Order of two Bloch levels at M in a hexagonal lattice with plane group p6

A particle in the infinite continuum has H = −∇² + V, with

V = 1.5 C₁ − 0.8 C₂ − 0.8 C₃
C₁ = cos x + cos y + cos(x − y)
C₂ = cos(2x − y) + cos(x − 2y) + cos(x + y)
C₃ = cos(4x − y) + cos(3x − 4y) + cos(x + 3y)

The coordinates are the phases bᵢ·r of the cell's reciprocal basis, so ∇² = ∂x² + ∂x∂y + ∂y², with energies in units of ħ²b₁²/2m. Reciprocal vectors G = (h, j) have integer entries, and |G|² = h² + hj + j².

At Bloch vector k = (1/2, 0), sector A is odd under (x, y) → (−x, −y). Sector B is even under (−x, −y). Bound their lowest levels, E_A and E_B, and Δ = E_B − E_A.

Bounds are rounded outwards (lower ones down, upper ones up), and each term in a sum's upper bound is rounded up. Percentages, and bounds on Δ for this V, come from the printed numbers.

Term by term V ≥ −(1.5×3 + 0.8×3 + 0.8×3) = −9.3, and subdividing the cell proves V ≥ v = −4.97.

Sector A has symmetrized waves of kinetic energy 0.25, 0.75, 1.75, …, of which 14 are needed.

function | kinetic energy t | mean square
f₁ = sin(x/2) | 0.25 | 1/2
f₂ = sin(3x/2 − y) | 1.75 | 1/2
f₃ = sin(x/2 + y) | 1.75 | 1/2
f₄ = sin(3x/2) | 2.25 | 1/2
f₅ = sin(3x/2 − 2y) | 3.25 | 1/2
f₆ = sin(x/2 − 2y) | 3.25 | 1/2
f₇ = sin(5x/2 − y) | 4.75 | 1/2
f₈ = sin(3x/2 + y) | 4.75 | 1/2
f₉ = sin(7x/2 − y) | 9.75 | 1/2
f₁₀ = sin(x/2 + 3y) | 10.75 | 1/2
f₁₁ = sin(5x/2 − 4y) | 12.25 | 1/2
f₁₂ = sin(7x/2 − 4y) | 14.25 | 1/2
f₁₃ = sin(3x/2 + 3y) | 15.75 | 1/2
f₁₄ = sin(9x/2 − y) | 16.75 | 1/2

C₁f₁ = −(1/2) f₁ + (1/2) f₂ + (1/2) f₃ + (1/2) f₄
C₂f₁ = −(1/2) f₂ − (1/2) f₃ + (1/2) f₅ − (1/2) f₆ + (1/2) f₇ + (1/2) f₈
C₃f₁ = −(1/2) f₉ − (1/2) f₁₀ − (1/2) f₁₁ + (1/2) f₁₂ + (1/2) f₁₃ + (1/2) f₁₄
Vf₁ = −0.75 f₁ + 1.15 f₂ + 1.15 f₃ + 0.75 f₄ − 0.4 f₅ + 0.4 f₆ − 0.4 f₇ − 0.4 f₈ + 0.4 f₉ + 0.4 f₁₀ + 0.4 f₁₁ − 0.4 f₁₂ − 0.4 f₁₃ − 0.4 f₁₄

So f₁ has energy θ = 0.25 − 0.75 = −0.5, and squared couplings (after normalization) w₂ = 1.15² = 1.3225, w₃ = 1.15² = 1.3225, w₄ = 0.75² = 0.5625, w₅ = 0.4² = 0.16, w₆ = 0.4² = 0.16, w₇ = 0.4² = 0.16, w₈ = 0.4² = 0.16, w₉ = 0.4² = 0.16, w₁₀ = 0.4² = 0.16, w₁₁ = 0.4² = 0.16, w₁₂ = 0.4² = 0.16, w₁₃ = 0.4² = 0.16 and w₁₄ = 0.4² = 0.16. W = V − v is nonnegative with mean 4.22 in f₁, so Cauchy–Schwarz gives W ≥ |Wf₁⟩⟨Wf₁|/⟨f₁, Wf₁⟩ (Aronszajn). This rank-one term lifts the lowest level of −∇² + v from −4.72 to at least E, for any E between that and the next level, −4.22, at which Σ w/(t + v − E) ≤ 4.22²/(E + 4.72) − 4.22. At E = −4.23 the left side is 2.645/1.01 + 0.5625/1.51 + 0.32/2.51 + 0.32/4.01 + 0.16/9.01 + 0.16/10.01 + 0.16/11.51 + 0.16/13.51 + 0.16/15.01 + 0.16/16.01 ≤ 2.619 + 0.373 + 0.128 + 0.080 + 0.018 + 0.016 + 0.014 + 0.012 + 0.011 + 0.010 = 3.281 and the right is at least 32.123, so E_A ≥ −4.23. V averages 0 in f₂, so f₁ + u f₂ has energy (−0.5 + 2.3 u + 1.75 u²)/(1 + u²), and u = −0.42 gives E_A ≤ −0.98.

Sector B starts at t = 0.25, 0.75, 1.75, …, of which 15 are needed.

function | t | mean square
g₁ = cos(x/2) | 0.25 | 1/2
g₂ = cos(x/2 − y) | 0.75 | 1/2
g₃ = cos(3x/2 − y) | 1.75 | 1/2
g₄ = cos(x/2 + y) | 1.75 | 1/2
g₅ = cos(3x/2) | 2.25 | 1/2
g₆ = cos(3x/2 − 2y) | 3.25 | 1/2
g₇ = cos(x/2 − 2y) | 3.25 | 1/2
g₈ = cos(5x/2 − y) | 4.75 | 1/2
g₉ = cos(3x/2 + y) | 4.75 | 1/2
g₁₀ = cos(7x/2 − y) | 9.75 | 1/2
g₁₁ = cos(x/2 + 3y) | 10.75 | 1/2
g₁₂ = cos(5x/2 − 4y) | 12.25 | 1/2
g₁₃ = cos(7x/2 − 4y) | 14.25 | 1/2
g₁₄ = cos(3x/2 + 3y) | 15.75 | 1/2
g₁₅ = cos(9x/2 − y) | 16.75 | 1/2

C₁g₁ = (1/2) g₁ + g₂ + (1/2) g₃ + (1/2) g₄ + (1/2) g₅
C₂g₁ = (1/2) g₃ + (1/2) g₄ + (1/2) g₆ + (1/2) g₇ + (1/2) g₈ + (1/2) g₉
C₃g₁ = (1/2) g₁₀ + (1/2) g₁₁ + (1/2) g₁₂ + (1/2) g₁₃ + (1/2) g₁₄ + (1/2) g₁₅
Vg₁ = 0.75 g₁ + 1.5 g₂ + 0.35 g₃ + 0.35 g₄ + 0.75 g₅ − 0.4 g₆ − 0.4 g₇ − 0.4 g₈ − 0.4 g₉ − 0.4 g₁₀ − 0.4 g₁₁ − 0.4 g₁₂ − 0.4 g₁₃ − 0.4 g₁₄ − 0.4 g₁₅

Here θ = 0.25 + 0.75 = 1, and w₂ = 1.5² = 2.25, w₃ = 0.35² = 0.1225, w₄ = 0.35² = 0.1225, w₅ = 0.75² = 0.5625, w₆ = 0.4² = 0.16, w₇ = 0.4² = 0.16, w₈ = 0.4² = 0.16, w₉ = 0.4² = 0.16, w₁₀ = 0.4² = 0.16, w₁₁ = 0.4² = 0.16, w₁₂ = 0.4² = 0.16, w₁₃ = 0.4² = 0.16, w₁₄ = 0.4² = 0.16 and w₁₅ = 0.4² = 0.16. Now W has mean 5.72, and E = −4.26 lies between −4.72 and −4.22. The sum is 2.25/0.04 + 0.245/1.04 + 0.5625/1.54 + 0.32/2.54 + 0.32/4.04 + 0.16/9.04 + 0.16/10.04 + 0.16/11.54 + 0.16/13.54 + 0.16/15.04 + 0.16/16.04 ≤ 56.250 + 0.236 + 0.366 + 0.126 + 0.080 + 0.018 + 0.016 + 0.014 + 0.012 + 0.011 + 0.010 = 57.139, against 5.72²/0.46 − 5.72 ≥ 65.406, so E_B ≥ −4.26. V averages −0.4 in g₂, so g₁ + u g₂ has energy (1 + 3 u + 0.35 u²)/(1 + u²), and u = −1.2 gives E_B ≤ −0.85.

So far −3.28 ≤ Δ ≤ 3.38, which leaves the order open. Now let P project on a sector's n functions of least kinetic energy, listed above or not. Ritz's upper bound ignores the rest. Schur's lower bound keeps the couplings to them, but lowers V to −4.97 among them. Aronszajn's lowers W = V + 4.97 ≥ 0 to WP(PWP)⁻¹PW, and also bounds the second level, which Temple's inequality needs.

sector | n | Ritz (upper) | Schur | Aronszajn | Temple | (upper − best lower)/splitting | time
A | 1 | −0.50 | −4.23 | −4.23 | no bound | 6650% | 3 ms
A | 4 | −1.44 | −3.12 | −2.80 | no bound | 2425% | 3 ms
A | 9 | −1.86 | −2.04 | −2.02 | −2.96 | 285% | 3 ms
A | 21 | −1.922 | −1.975 | −1.971 | −2.316 | 87% | 5 ms
A | 48 | −1.9623 | −1.9640 | −1.9640 | −1.9880 | 3.0% | 8 ms
A | 106 | −1.9637691 | −1.9637721 | −1.9637721 | −1.9638718 | 0.0053% | 20 ms
A | 234 | −1.96377189 | −1.96377190 | −1.96377192 | −1.96377191 | 1.8×10⁻⁵% | 82 ms
B | 1 | 1.00 | −4.68 | −4.26 | no bound | 9378% | 3 ms
B | 4 | −0.99 | −3.69 | −3.07 | no bound | 3709% | 3 ms
B | 9 | −1.68 | −2.21 | −2.09 | −3.25 | 731% | 4 ms
B | 21 | −1.866 | −1.919 | −1.915 | −2.232 | 87% | 5 ms
B | 48 | −1.9065 | −1.9079 | −1.9078 | −1.9254 | 2.3% | 9 ms
B | 106 | −1.9076811 | −1.9076856 | −1.9076855 | −1.9078224 | 0.0078% | 21 ms
B | 234 | −1.90768523 | −1.90768524 | −1.90768526 | −1.90768524 | 1.8×10⁻⁵% | 0.1 s

Hence 0.05608665 ≤ Δ ≤ 0.05608667, and A is lower. Among all the levels at this k (uncertified), E_A is band 1 and E_B is band 2.

First-order perturbation theory gives Δ = 1.5. Second order gives −0.5 − 2.645/1.5 − 0.5625/2 − 0.32/3 − 0.32/4.5 − 0.16/9.5 − 0.16/10.5 − 0.16/12 − 0.16/14 − 0.16/15.5 − 0.16/16.5 ≈ −2.7992 for A, which is provably too low, by about 1490% of |Δ|. For B it gives 1 − 2.25/0.5 − 0.245/1.5 − 0.5625/2 − 0.32/3 − 0.32/4.5 − 0.16/9.5 − 0.16/10.5 − 0.16/12 − 0.16/14 − 0.16/15.5 − 0.16/16.5 ≈ −4.1992, which is provably too low, by about 4086% of |Δ|.

With λV in place of V, the two unrounded second-order sums predict Δ ≈ 1.5 λ − 2.9 λ².

λ | predicted | certified Δ
−1 | −4.40 | [−0.967, −0.966]
0.25 | 0.194 | [0.147, 0.148]
0.5 | 0.0250 | [0.113, 0.114]
1 | −1.40 | [0.0560, 0.0561]
2 | −8.60 | [0.0179, 0.0180]
4 | −40.4 | [0.00387, 0.00388]